Ising network of five spins with a staggered mode

With Pauli matrices X, Y, Z, and no cut-off on the quanta, whose energy is the unit,
H = h + a†a + gV(a + a†), g = 0.5,
h = 0.25(X₁ + X₂ + X₃ + X₄ + X₅) + 0.5(Z₁Z₂ + Z₂Z₃ + Z₂Z₄ + Z₂Z₅ + Z₄Z₅),
V = X₁ − X₂ + X₃ + X₄ + X₅.
Enclose the lowest energy E.

Bounds are rounded outwards (lower ones down, upper ones up). Gaps come from the printed numbers.

h has the lowest level −2.060. With |A|² = A†A, dropping |a + gV|² leaves h − 0.25V² ≥ −7.187, where
V² = 5 − 2(X₁X₂ − X₁X₃ − X₁X₄ − X₁X₅ + X₂X₃ + X₂X₄ + X₂X₅ − X₃X₄ − X₃X₅ − X₄X₅).
The bound ignores the commutators
C = [h, V] = i(Y₁Z₂ − Z₁Y₂ − Y₂Z₃ + Z₂Y₃ − Y₂Z₄ + Z₂Y₄ − Y₂Z₅ + Z₂Y₅ + Y₄Z₅ + Z₄Y₅),
D = [V, C] = −4(Y₁Y₂ + Z₁Z₂ + Y₂Y₃ + Z₂Z₃ + Y₂Y₄ + Z₂Z₄ + Y₂Y₅ + Z₂Z₅ − Y₄Y₅ + Z₄Z₅),
C†C = 10 − 2(X₁X₂ − Y₁Y₃ − Z₁Z₃ − Y₁Y₄ − Z₁Z₄ − Y₁Y₅ − Z₁Z₅ + X₂X₃ + X₂X₄ + Y₂Y₄ − Z₂Z₄ + X₂X₅ + Y₂Y₅ − Z₂Z₅ − Y₃Y₄ − Z₃Z₄ − Y₃Y₅ − Z₃Z₅ − X₄X₅ − Y₄Y₅ − Z₄Z₅) + 2(Y₁Z₂Y₄Z₅ + Y₁Z₂Z₄Y₅ − Z₁Y₂Y₄Z₅ − Z₁Y₂Z₄Y₅ − Y₂Z₃Y₄Z₅ − Y₂Z₃Z₄Y₅ + Z₂Y₃Y₄Z₅ + Z₂Y₃Z₄Y₅).

Eigenstates have ⟨[H, Va]⟩ = ⟨(C − V)a − gV²⟩ = 0. Adding cg times this and its adjoint turns the square into |a + g(1 − c)V − gcC|², and leaves h − g²[(1 + c²)V² − c(1 − c)D + c²C†C]. Its lowest level, a lower bound on E for any c, is at least −7.164 at c = 0.02, −7.157 at 0.03, −7.152 at 0.05, −7.190 at 0.1 and −7.299 at 0.15 (near the best of eleven values tried, 20 ms in all). For c = 0.05 the operator is
h − 0.250625V² + 0.011875D − 0.000625C†C = −1.259375 + 0.25(X₁ + X₂ + X₃ + X₄ + X₅) + 0.5025(X₁X₂ + X₂X₃ + X₂X₄ + X₂X₅ − X₄X₅) − 0.0475(Y₁Y₂ + Y₂Y₃) + 0.4525(Z₁Z₂ + Z₂Z₃) − 0.50125(X₁X₃ + X₁X₄ + X₁X₅ + X₃X₄ + X₃X₅) − 0.00125(Y₁Y₃ + Z₁Z₃ + Y₁Y₄ + Z₁Z₄ + Y₁Y₅ + Z₁Z₅ + Y₃Y₄ + Z₃Z₄ + Y₃Y₅ + Z₃Z₅) − 0.04625(Y₂Y₄ + Y₂Y₅ − Y₄Y₅) + 0.45125(Z₂Z₄ + Z₂Z₅ + Z₄Z₅) − 0.00125(Y₁Z₂Y₄Z₅ + Y₁Z₂Z₄Y₅ − Z₁Y₂Y₄Z₅ − Z₁Y₂Z₄Y₅ − Y₂Z₃Y₄Z₅ − Y₂Z₃Z₄Y₅ + Z₂Y₃Y₄Z₅ + Z₂Y₃Z₄Y₅).

The adiabatic bound works with the coordinate q = (a + a†)/2 instead. The zero-point energy of an oscillator of frequency κ gives a†a ≥ (1 − κ²)q² − (1 − κ)/2, and what is left can be minimized at each q. The lowest level of h + qV is concave in q, so it lies above its chords, and its slope is at most 5 in size. At q = −3.2, −2.8, …, 3.2 it is at least −15.345, −13.358, −11.376, −9.4, −7.436, −5.494, −3.61, −1.97, −2.061, −3.293, −5.071, −6.977, −8.926, −10.893, −12.871, −14.855, −16.843. With κ = 0.05 the worst piece is −0.967 − 4.96q + 0.9975q² − 0.475, at q ≈ 2.486, so E ≥ −7.608. A finer and wider grid gives −7.608 at κ = 0.05, and a coherent state at q = 2.5 gives E ≤ −7.116.

Ritz gives −3.279 with 1 quantum, −4.339 with 2, −5.671 with 4, −6.798 with 8 and −7.1193 with 16. From below, E ≥ x if every 32×32 pivot Fₙ = h + n − x − (n + 1)g²VFₙ₊₁⁻¹V is positive, where a completed square shows Fₙ ≥ n/2 for large n. With that and Ritz at 47 quanta, E is in [−7.1209181, −7.1209180] (0.1 s). Relative to the shift from h's level (≈ 5.06) the gaps are 1.3% (square), 0.61% (commutator) and 9.6% (adiabatic).

uncertified means | h | V² | D | C†C
lowest level at c = 0 | −1.11 | 24.32 | 5.86 | 19.73
at c = 0.05 | −1.04 | 24.55 | 4.79 | 19.85
Ritz state, with ⟨a†a⟩ ≈ 6.1 | −0.98 | 24.71 | 3.84 | 19.99

As g varies, with the lower bounds on the left:
g | square | commutator (c) | adiabatic (κ) | E | coherent state
0.125 | −2.185 | −2.176 (0.15) | −2.412 (0.65) | [−2.167, −2.166] | −2.157
0.25 | −2.888 | −2.830 (0.15) | −3.173 (0.2) | [−2.766, −2.765] | −2.721
0.375 | −4.576 | −4.528 (0.1) | −4.949 (0.05) | [−4.477, −4.476] | −4.463
0.5 | −7.187 | −7.152 (0.05) | −7.608 (0.05) | [−7.121, −7.120] | −7.116
0.75 | −14.901 | −14.883 (0.02) | −15.367 (0) | [−14.868, −14.867] | −14.866
1 | −25.801 | −25.791 (0.01) | −26.281 (0) | [−25.781, −25.780] | −25.780